3-state Potts model on the tetragonal lattice of chains, with J₁, J₂, J₃′ and J₄

The infinite tetragonal lattice of chains consists of the integer points (x, y, z), with metric R² = 3x² + 3y² + z². Each site has one of 3 colours s, and H = Σ J δ(sᵢ, sⱼ), counting each pair once, with couplings labelled by symmetry class.

class | R² | example | pairs per site
1 | 1 | (0,0,0) to (0,0,1) | 1
2 | 3 | (0,0,0) to (1,0,0) | 2
3′ | 4 | (0,0,0) to (0,0,2), Δz = ±2 | 1
4 | 6 | (0,0,0) to (1,1,0) | 2

Bound the ground-state energy per site, E₀, for (J₁, J₂, J₃′, J₄) = (−8, −1, 1, 2), (−8, −3, 2, 1), (−3, 1, 1, 1) and (−10, 4, 3, 1).

With spatial averages P = ⟨δ(sᵢ, sⱼ)⟩, the energy per site is E = J₁P₁ + 2J₂P₂ + J₃′P₃′ + 2J₄P₄. An inequality that holds in every state of a small cluster can be averaged over all the cluster's symmetry images. That makes it a linear constraint on these moments in any configuration, periodic or not. Below, a, b, c, … are the values on a cluster's sites, in order, and brackets give the classes of their pairs. Each step adds a constraint that the last optimum violates, and minimizes E again. The steps were picked from a wider search, with the final certificate known.

For (−8, −1, 1, 2), E = −8P₁ − 2P₂ + P₃′ + 4P₄. Term by term, E ≥ −10 at the moments (P₁, P₂, P₃′, P₄) = (1, 1, 0, 0).
On the straight row a (0,0,0), b (0,0,1), c (0,0,2) [ab, bc in class 1; ac in 3′], weights 1, −1, 1 give ⟨Σ N²⟩ = 3 − 4P₁ + 2P₃′ ≥ 1, or L₁ = 1 − 2P₁ + P₃′ ≥ 0. Here N is the total weight of the sites of one colour, and 3 integers with a given sum have the least Σ N² when as equal as possible. It was −1 at the last optimum; now linear programming gives E ≥ −9 at (1, 1, 1, 0).
On the right triangle a (0,0,0), b (1,0,0), c (0,1,0) [ab, ac in 2; bc in 4], weights −1, 1, 1 give ⟨Σ N²⟩ = 3 − 4P₂ + 2P₄ ≥ 1, or L₂ = 1 − 2P₂ + P₄ ≥ 0. It was −1; now E ≥ −8 at (1, 1/2, 1, 0).
The certificate is E + 8 = L₁ + L₂ + 6(1 − P₁) + 3P₄, in which no term is negative. From above, a search of periodic cells suggests colour 1 where y ≡ 0 mod 2; otherwise colour 2 (2-site cell). Per cell 2 of 2, 2 of 4, 2 of 2 and 0 of 4 pairs are alike, which matches the optimum, so E₀ = −8.
Relative to the ordering energy (a uniformly random configuration’s energy minus this one’s), −5/3 + 8 = 19/3, the gap went 32%, 16%, 0, and dropping one constraint reopens it to 16% (L₁) or 16% (L₂). As P₂ = 1/2 − (1/2)L₂ + (1/2)P₄, any configuration within ε of E₀ has 1/2 − (1/2)ε ≤ P₂ ≤ 1/2 + (1/6)ε.

For (−8, −3, 2, 1), E = −8P₁ − 6P₂ + 2P₃′ + 2P₄. With L₁ and L₂, E ≥ −10 at (1, 1, 1, 1).
The certificate is E + 10 = 2L₁ + 2L₂ + 4(1 − P₁) + 2(1 − P₂). Take colour 1 everywhere. Per cell 1 of 1, 2 of 2, 1 of 1 and 2 of 2 pairs are alike, which matches the optimum, so E₀ = −10.
Relative to the ordering energy, −10/3 + 10 = 20/3, dropping one constraint reopens the gap to 30% (L₁) or 30% (L₂). For general couplings the multipliers are J₃′ on L₁, 2J₄ on L₂, −J₁ − 2J₃′ on (1 − P₁) and −2J₂ − 4J₄ on (1 − P₂). Varying J₂ alone, the proof holds for J₂ ≤ −2. Above −2 the structure is beaten by colour 1 where y ≡ 0 mod 2; otherwise colour 2 (2-site cell), with moments (1, 1/2, 1, 0).

For (−3, 1, 1, 1), E = −3P₁ + 2P₂ + P₃′ + 2P₄. With L₁ and L₂, E ≥ −2 at (1, 0, 1, 0).
On the square a (0,0,0), b (1,0,0), c (0,1,0), d (1,1,0) [ab, ac, bd, cd in 2; ad, bc in 4], unit weights give ⟨Σ N²⟩ = 4 + 8P₂ + 4P₄ ≥ 4+1+1, or L₃ = −1 + 4P₂ + 2P₄ ≥ 0. It was −1; now E ≥ −3/2 at (1, 1/4, 1, 0).
The certificate is E + 3/2 = L₁ + (1/2)L₃ + (1 − P₁) + P₄. Take colour 1 at (0,0,0); colour 2 at (1,0,0); otherwise colour 3, with periods (0,0,1), (2,0,0), (0,2,0) (4-site cell). Per cell 4 of 4, 2 of 8, 4 of 4 and 0 of 8 pairs are alike, which matches the optimum, so E₀ = −3/2.
Relative to the ordering energy, 2/3 + 3/2 = 13/6, the gap went 23%, 0, and dropping one constraint reopens it to 46% (L₁) or 23% (L₃). The simpler choice of colour 1 where x − y ≡ 0 mod 3; colour 2 for 1; otherwise colour 3 (3-site cell) has moments (1, 0, 1, 1/2), so the certificate's nonzero term is P₄ = 1/2, and it lies 1/2 above the lower bound.

For (−10, 4, 3, 1), E = −10P₁ + 8P₂ + 3P₃′ + 2P₄. With L₁ to L₃, E ≥ −6 at (1, 0, 1, 1/2).
The certificate is E + 6 = 3L₁ + L₃ + 4(1 − P₁) + 4P₂. Take colour 1 where x − y ≡ 0 mod 3; colour 2 for 1; otherwise colour 3 (3-site cell). Per cell 3 of 3, 0 of 6, 3 of 3 and 3 of 6 pairs are alike, which matches the optimum, so E₀ = −6.
Relative to the ordering energy, 1 + 6 = 7, dropping one constraint reopens the gap to 43% (L₁) or 14% (L₃). For general couplings the multipliers are J₃′ on L₁, J₄ on L₃, −J₁ − 2J₃′ on (1 − P₁) and 2J₂ − 4J₄ on P₂. Varying J₃′ alone, the proof holds for 0 ≤ J₃′ ≤ 5.

The searches whose results were kept took 0.3 s.